Adding strictly correlated electrons to 9 sites of a triangular lattice

A finite lattice model has any number of electrons, at most one per site. Along two unit vectors at 60°, the sites are A (2,0), B (3,0), C (0,1), D (1,1), E (2,1), F (2,2), G (0,3), H (1,3), J (0,4):

     A B
  C D E
       F
    G H
     J

The screened pair energy 200 exp(−r/3)/r is rounded to w = 143, 65, 51, 31, 25, 18, 17 at squared distances r² = 1, 3, 4, 7, 9, 12, 13. For 0 ≤ x ≤ 0.9 the mean occupations are ρ = A 0.3, B 0.2, C 0.1 + x, D 0.5, E 0.6, F 0.5, G 0.3, H 0.3, J x. A plan is a mixture of configurations (lists of occupied sites) with these means, and V(x) is the least mean repulsion of any plan.

The pair energies are
    B  C   D   E   F  G   H   J
A 143 65 143 143  51 31  31  18
B     31  65 143  65 25  31  17
C        143  51  31 51  31  25
D            143  65 65  51  31
E                143 51  65  31
F                    65 143  51
G                       143 143
H                           143

Lower bounds. For a potential u on the sites, let c be the least of repulsion minus summed u over the 512 configurations. Averaging over a plan gives V(x) ≥ c + Σ u_i ρ_i(x), a line of slope u_C + u_J. Each u below is optimal at the stated x, and a configuration that attains c is in brackets.
1. At x = 0, u = (174, 130, 82, 194, 272, 194, 102, 116, 62) has c = 225 − 548 = −323 (AEG) and Σuρ = 509 + 144x, so V ≥ 186 + 144x.
2. At x = 0.9, u = (269, 178, 256, 380, 366, 288, 296, 290, 238) has c = 609 − 1425 = −816 (ACEGJ) and Σuρ = 871.3 + 494x, so V ≥ 55.3 + 494x.
3. Lines 1 and 2 cross at x ≈ 0.37, where u = (239, 181, 161, 273, 331, 239, 161, 161, 107) has c = 386 − 892 = −506 (ACEH) and Σuρ = 675.2 + 268x, so V ≥ 169.2 + 268x.
4. Lines 1 and 3 cross at x ≈ 0.14, where u = (225, 167, 147, 259, 309, 231, 153, 153, 99) has c = 294 − 756 = −462 (ACFG) and Σuρ = 637.8 + 246x, so V ≥ 175.8 + 246x.
5. Lines 2 and 3 cross at x ≈ 0.50, where u = (245, 180, 219, 337, 336, 245, 251, 252, 198) has c = 386 − 1052 = −666 (ACEH) and Σuρ = 774.9 + 417x, so V ≥ 108.9 + 417x.
6. Lines 3 and 5 cross at x ≈ 0.40, where u = (239, 181, 219, 331, 331, 239, 245, 245, 191) has c = 386 − 1034 = −648 (ACEH) and Σuρ = 760.4 + 410x, so V ≥ 112.4 + 410x.
7. Lines 2 and 5 cross at x ≈ 0.70, where u = (257, 192, 230, 348, 348, 256, 263, 263, 210) has c = 386 − 1098 = −712 (ACEH) and Σuρ = 807.1 + 440x, so V ≥ 95.1 + 440x.
8. Lines 2 and 7 cross at x ≈ 0.74, where u = (263, 192, 236, 354, 354, 262, 276, 270, 224) has c = 609 − 1353 = −744 (ACEGJ) and Σuρ = 825.1 + 460x, so V ≥ 81.1 + 460x.
9. Lines 2 and 8 cross at x ≈ 0.76, where u = (263, 178, 250, 368, 354, 276, 290, 284, 238) has c = 609 − 1395 = −786 (ACEGJ) and Σuρ = 846.1 + 488x, so V ≥ 60.1 + 488x.

Upper bounds. At both ends, and wherever the highest line changes, a plan attains it:
x = 0: 0.2 AEG + 0.2 BDF + 0.2 DEH + 0.1 AFG + 0.1 CEH + 0.1 DF + 0.1 EF costs 0.2·225 + 0.2·195 + 0.2·259 + 0.1·147 + 0.1·147 + 0.1·65 + 0.1·143 = 186.
Lines 1 and 4, x = 10.2/102 = 0.1: 0.2 AFG + 0.2 BDF + 0.2 DEH + 0.1 AEG + 0.1 CEF + 0.1 CEH + 0.1 DEJ costs 0.2·147 + 0.2·195 + 0.2·259 + 0.1·225 + 0.1·225 + 0.1·147 + 0.1·205 = 200.4.
Lines 4 and 3, x = 6.6/22 = 0.3: 0.2 ACFG + 0.2 BDFJ + 0.2 DEH + 0.1 AEG + 0.1 CEF + 0.1 CEH + 0.1 DEJ costs 0.2·294 + 0.2·294 + 0.2·259 + 0.1·225 + 0.1·225 + 0.1·147 + 0.1·205 = 249.6.
Lines 3 and 6, x = 56.8/142 = 0.4: 0.2 ACFG + 0.2 BDFJ + 0.1 ACEH + 0.1 CEFJ + 0.1 CEH + 0.1 DEG + 0.1 DEH + 0.1 DEJ costs 0.2·294 + 0.2·294 + 0.1·386 + 0.1·332 + 0.1·147 + 0.1·259 + 0.1·259 + 0.1·205 = 276.4.
Lines 6 and 5, x = 3.5/7 = 0.5: 0.2 ACFG + 0.2 BDFJ + 0.1 ACEH + 0.1 CDEJ + 0.1 CEFJ + 0.1 CEGH + 0.1 DEH + 0.1 DEJ costs 0.2·294 + 0.2·294 + 0.1·386 + 0.1·424 + 0.1·332 + 0.1·392 + 0.1·259 + 0.1·205 = 317.4.
Lines 5 and 7, x = 13.8/23 = 0.6: 0.2 BDFJ + 0.2 CDEJ + 0.2 CEGH + 0.1 ACEH + 0.1 ACFG + 0.1 ADFJ + 0.1 CEFJ costs 0.2·294 + 0.2·424 + 0.2·392 + 0.1·386 + 0.1·294 + 0.1·359 + 0.1·332 = 359.1.
Lines 7 and 8, x = 14/20 = 0.7: 0.3 CEGH + 0.2 ADFJ + 0.2 BCDFJ + 0.1 ACEJ + 0.1 CDEJ + 0.1 CEFJ costs 0.3·392 + 0.2·359 + 0.2·524 + 0.1·333 + 0.1·424 + 0.1·332 = 403.1.
Lines 8 and 9, x = 21/28 = 0.75: 0.25 CEGH + 0.2 BCDFJ + 0.15 ADFJ + 0.15 CDEJ + 0.1 CEFJ + 0.05 ACEGJ + 0.05 ACEHJ + 0.05 ACFJ costs 0.25·392 + 0.2·524 + 0.15·359 + 0.15·424 + 0.1·332 + 0.05·609 + 0.05·603 + 0.05·241 = 426.1.
Lines 9 and 2, x = 4.8/6 = 0.8: 0.2 BCDFJ + 0.2 CDEJ + 0.2 CEGH + 0.1 ACEHJ + 0.1 ACFGJ + 0.1 ADFJ + 0.1 CEFJ costs 0.2·524 + 0.2·424 + 0.2·392 + 0.1·603 + 0.1·531 + 0.1·359 + 0.1·332 = 450.5.
x = 0.9: 0.2 ACFGJ + 0.2 BCDFJ + 0.2 CDEJ + 0.1 ACEHJ + 0.1 CDEHJ + 0.1 CEFJ + 0.1 CEGH costs 0.2·531 + 0.2·524 + 0.2·424 + 0.1·603 + 0.1·714 + 0.1·332 + 0.1·392 = 499.9.
Mixing neighbouring plans attains it in between, so V is exact throughout. Its greatest sag below its end-to-end chord is 49.11, and relative to that the largest gap was 60% with 2 lines, 30% with 3 or 4, 4.5% with 5 or 6, 1.5% with 7 and 0.50% with 8.

At a kink two potentials are optimal, so their difference stops a combination of counts n from fluctuating:
x | slope | in every optimal plan
0.1 | 144 → 246 | 65n(CD) + 51n(AG) + 37n(BEFHJ) = 139, and also n(ACD) = 1
0.3 | 246 → 268 | 11n(E) + 7n(ABCD) + 4n(FGHJ) = 22, and also n(ABCDE) = 2
0.4 | 268 → 410 | 42n(GHJ) + 29n(CD) = 71
0.5 | 410 → 417 | 7n(HJ) + 6n(ADFG) + 5n(E) − n(B) = 18, and also n(ADEFGHJ) = 3
0.6 | 417 → 440 | 12n(ABEGJ) + 11n(CDFH) = 46
0.7 | 440 → 460 | 14n(J) + 13n(G) + 7n(H) + 6n(ACDEF) = 32, and also n(GJ) = 1
0.75 | 460 → 488 | n(CDFGHJ) − n(B) = 3
0.8 | 488 → 494 | 2n(DEF) + n(ACGH) = 5
For any bias b between 268 and 410, V(x) − bx is least at x = 0.4. Of the slope's overall rise of 350, the kinks where the total number is sharp carry 102 at x = 0.1 (three electrons) and 23 at x = 0.6 (four electrons).